Bounds on the lowest ²Σ⁺ and ⁴Σ⁺ levels of LiHe₃⁶⁺ (line with spacings R, 2R/3 and R, R = 1 bohr)

Three electrons move in the continuum around fixed nuclei: Li, He(1), He(2) and He(3) lie on a line in that order, with spacings R, 2R/3 and R, where R = 1. In atomic units Ĥ = h₁ + h₂ + h₃ + 1/r₁₂ + 1/r₁₃ + 1/r₂₃, with h = −∇²/2 − 3/r_Li − 2/r_He(1) − 2/r_He(2) − 2/r_He(3). Energies omit the nuclear repulsion, 4/0.6667 + 4/1 + 6/1 + 4/1.6667 + 6/1.6667 + 6/2.6667 ≈ 24.250. The point group is C∞v, of whose rotations about the z axis only multiples of 45° are used to sort the states. In each of the sectors ²Σ⁺ (totally symmetric) and ⁴Σ⁺, the levels are E₀ ≤ E₁ ≤ …, with each multiplet counted once. Enclose E₀.

Bounds are rounded outwards (lower ones and ρ down, upper ones up). Percentage gaps come from the printed numbers.

The simplest bound unites the centres. With the hydrogen-like g_A = −∇²/2 − 9/r_A, h = (1/3)g_Li + (2/9)g_He(1) + (2/9)g_He(2) + (2/9)g_He(3), so dropping the repulsion and filling each g's shells gives at least −91.125 for doublets (1s² 2s) and −60.75 for quartets (1s 2s 2p). The states of h below −2.06 are counted by the eigenvalues above 1 of its Birman–Schwinger kernel. Expanding that in 2024 Sturmians, with a bound on the rest, shows that eigenvalue number 26 is at most 0.987, so there are only 25: 9×σ + 5×π + 2×δ + φ. Gaussian orbitals |i⟩ approximate those, and δ + 5×σ + 3×π more allow for correlation. Bounds on their residuals prove h ≥ Σ eᵢ|i⟩⟨i| − 2.06(1 − P), where P projects on all 38. These are the main ones used below, with their radius about the centre of charge, their mean inverse distance from each kind of centre (which shows where they sit) and their e:

orbital | √⟨r²⟩ | ⟨1/r_Li⟩ | ⟨1/r_He(1)⟩ | ⟨1/r_He(2)⟩ | ⟨1/r_He(3)⟩ | e
1σ | 0.815 | 1.43 | 2.02 | 1.55 | 0.63 | −9.371
2σ | 1.11 | 2.18 | 1.19 | 1.39 | 0.67 | −8.185
3σ | 1.30 | 0.87 | 1.24 | 1.17 | 1.63 | −6.378
1π | 1.20 | 0.77 | 1.06 | 0.96 | 0.59 | −5.063
4σ | 1.4 | 0.86 | 1.11 | 1.41 | 1.31 | −4.646
5σ | 1.6 | 0.69 | 0.87 | 0.72 | 0.55 | −4.039
6σ | 2.1 | 0.85 | 0.62 | 0.54 | 0.51 | −3.296
1δ | 1.8 | 0.55 | 0.66 | 0.63 | 0.48 | −3.171
1φ | 2.6 | 0.40 | 0.45 | 0.44 | 0.38 | −2.113

Without repulsion a configuration has its bare energy, the sum of its e. Bazley's projection restores part of the repulsion: by Cauchy–Schwarz, 1/r₁₂ is at least the operator that is (Q r₁₂ Q)⁻¹ on a set Q of orbital pairs and 0 elsewhere. One use of it is to split Ĥ into pairs, as half the sum of hᵢ + hⱼ + 2/rᵢⱼ. Each term is then above −16.098 (³Σ⁺) as a triplet and −16.549 (¹Σ⁺) as a singlet. That gives (3/4)(−16.098 − 16.549) ≥ −24.486 for doublets, which have on average 3/2 pairs of each kind, and (3/2)(−16.098) ≥ −24.147 for quartets, whose three pairs are all triplets. With the three projected repulsions kept together, a state with an electron outside P is only known to lie above the other two electrons' bound plus that electron's −2.06. That is a ceiling on the bounds, at −17.553 − 2.06 = −19.613 for doublets and −16.809 − 2.06 = −18.869 for quartets. With all pairs in Q, the sectors with the lowest bounds are:

sector | lowest configuration | bare | configurations | E₀ ≥
²Σ⁺ | (1σ)² 2σ | −9.371 − 9.371 − 8.185 = −26.927 | 2189 | −23.918
²Π | (1σ)² 1π | −9.371 − 9.371 − 5.063 = −23.805 | 3086 | −21.032
²Δ | (1σ)² 1δ | −9.371 − 9.371 − 3.171 = −21.913 | 2243 | −19.620
²Φ | (1σ)² 1φ | −9.371 − 9.371 − 2.113 = −20.855 | 1483 | ceiling
⁴Σ⁺ | 1σ 2σ 3σ | −9.371 − 8.185 − 6.378 = −23.934 | 906 | −21.823
⁴Π | 1σ 2σ 1π | −9.371 − 8.185 − 5.063 = −22.619 | 1444 | −20.369
⁴Δ | 1σ 2σ 1δ | −9.371 − 8.185 − 3.171 = −20.727 | 1030 | −18.902
⁴Φ | 1σ 2σ 1φ | −9.371 − 8.185 − 2.113 = −19.669 | 674 | ceiling
⁴Σ⁻ | 1σ (1π)² | −9.371 − 5.063 − 5.063 = −19.497 | 710 | ceiling

The next bare energies in ²Σ⁺ are 1σ (2σ)² at −25.741, (1σ)² 3σ at −25.120 and 1σ 2σ 3σ at −23.934. The next bare energies in ⁴Σ⁺ are 1σ 2σ 4σ at −22.202, 1σ 2σ 5σ at −21.595 and 1σ 2σ 6σ at −20.852. With Q limited to pairs of the lowest orbitals (53 s in all), the ceiling and the first two levels' bounds are:

orbitals | ²Σ⁺ ceiling | E₀ ≥ | E₁ ≥ | ⁴Σ⁺ ceiling | E₀ ≥ | E₁ ≥
2 | −19.732 | −24.209 | −24.051 | −18.936 | −23.255 | −21.523
3 | −19.703 | −24.142 | −23.125 | −18.907 | −21.987 | −21.494
5 | −19.695 | −24.132 | −23.123 | −18.907 | −21.987 | −21.494
7 | −19.670 | −24.064 | −23.041 | −18.889 | −21.900 | −20.155
12 | −19.666 | −24.045 | −23.012 | −18.886 | −21.892 | −20.141
18 | −19.660 | −24.029 | −22.998 | −18.884 | −21.875 | −20.108
25 | −19.655 | −24.022 | −22.993 | −18.882 | −21.872 | −20.103
31 | −19.641 | −23.979 | −22.944 | −18.874 | −21.842 | −20.034
38 | −19.613 | −23.918 | −22.886 | −18.869 | −21.823 | −19.995

For a normalized ψ of K symmetrized correlated Gaussians, λ = ⟨Ĥ⟩ is an upper bound and r = (Ĥ − λ)ψ is the residual. If λ < ρ ≤ E₁, then (Ĥ − E₀)(Ĥ − ρ) ≥ 0, which gives Temple's E₀ ≥ λ − ‖r‖²/(ρ − λ). Even with half its kinetic energy, h is certified to stay above −15.5. So with T the electrons' kinetic energy and any s > 0, Ĥ + c ≥ (T + s)/2 for c = 46.5 + s/2. Dividing the product by Ĥ + c discounts the residual's short wavelengths, and gives the weighted bound E₀ ≥ λ − μ(ρ + c)/(ρ − λ) for a certified μ ≥ 2⟨r|(T + s)⁻¹|r⟩. Both norms are rounded up far enough to cover the rounding of λ.

²Σ⁺ has ρ = −22.886, s = 10 and c = 51.5:

K | λ | ‖r‖² | μ | Temple's bound | weighted bound | seconds
4 | −22.906 | 42.9 | 1.08 | −2168.0 | −1568.062 | 0.4
8 | −23.393 | 35.0 | 0.528 | −92.5 | −53.193 | 0.8
16 | −23.617 | 28.2 | 0.267 | −62.2 | −34.069 | 2.2
32 | −23.729 | 17.9 | 0.118 | −45.0 | −27.735 | 5.5
64 | −23.776 | 12.1 | 0.0458 | −37.4 | −25.249 | 16
128 | −23.792 | 6.99 | 0.0131 | −31.51 | −24.206 | 59
256 | −23.797 | 3.89 | 0.00340 | −28.07 | −23.904 | 210

In the last row ρ − λ = 0.911, so the weighted bound subtracts 0.00340·28.614/0.911 ≤ 0.107.

⁴Σ⁺ has ρ = −19.995, s = 10 and c = 51.5:

K | λ | ‖r‖² | μ | Temple's bound | weighted bound | seconds
4 | −21.197 | 40.5 | 0.681 | −54.9 | −39.047 | 0.3
8 | −21.546 | 31.3 | 0.334 | −41.8 | −28.331 | 0.7
16 | −21.678 | 23.0 | 0.155 | −35.4 | −24.580 | 1.7
32 | −21.742 | 14.9 | 0.0590 | −30.28 | −22.806 | 4.5
64 | −21.764 | 9.27 | 0.0199 | −27.01 | −22.119 | 15
128 | −21.7725 | 4.81 | 0.00505 | −24.48 | −21.8621 | 53
256 | −21.7743 | 2.59 | 0.00111 | −23.23 | −21.7940 | 210

In the last row ρ − λ = 1.7793, so the weighted bound subtracts 0.00111·31.505/1.7793 ≤ 0.0197.

Here are the lower bounds together. In brackets is each one's gap to the best upper bound, relative to the ionization energy (the ion's ground energy, from a separate trial function, less this level's upper bound: −17.499 + 23.797 = 6.298 for ²Σ⁺) and the mean electron repulsion (2.064 for ⁴Σ⁺).

method | ²Σ⁺ | ⁴Σ⁺
united centres | −91.125 (1069%) | −60.75 (1888%)
bare | −26.927 (50%) | −23.934 (105%)
pairs | −24.486 (11%) | −24.147 (115%)
Bazley, 38 orbitals | −23.918 (1.9%) | −21.823 (2.4%)
Temple | −28.07 (68%) | −23.23 (71%)
weighted | −23.904 (1.7%) | −21.7940 (0.95%)
E₀ ∈ | [−23.904, −23.797] | [−21.7940, −21.7743]

⁴Σ⁺ − ²Σ⁺ is in [2.0030, 2.1297], and the first row whose bound on ⁴Σ⁺ proves that order is "Bazley, 38 orbitals". Adding 24.25 for the centres puts ²Σ⁺ above 0.346, at least 9.568 above separated ground-state Li⁺ + He⁺ + He²⁺ + He²⁺ (at most −(3 − 5/16)² − 2 ≤ −9.222, by a screened 1s² trial function). Adding 24.25 for the centres puts ⁴Σ⁺ above 2.456, at least 10.956 above separated ground-state Li²⁺ + He⁺ + He⁺ + He²⁺ (−9/2 − 2 − 2 = −8.5). The lowest doublet is ²Σ⁺, as the same methods give ²Π ≥ −21.032, ²Δ ≥ −19.620 and at least −19.613 in every other sector. The lowest quartet is ⁴Σ⁺, as the same methods give ⁴Π ≥ −20.369, ⁴Δ ≥ −18.902 and at least −18.869 in every other sector. The last trial functions have these means, which are not bounds (Σ runs over the electrons or their pairs, and equivalent centres are averaged):

state | kinetic energy | r₁₂ | Σ1/rᵢⱼ | Σ1/r_Li | Σ1/r_He(1) | Σ1/r_He(2) | Σ1/r_He(3)
²Σ⁺ | 10.303 | 1.35 | 2.900 | 4.730 | 4.786 | 4.463 | 2.156
⁴Σ⁺ | 11.792 | 1.75 | 2.064 | 4.376 | 4.209 | 3.918 | 3.125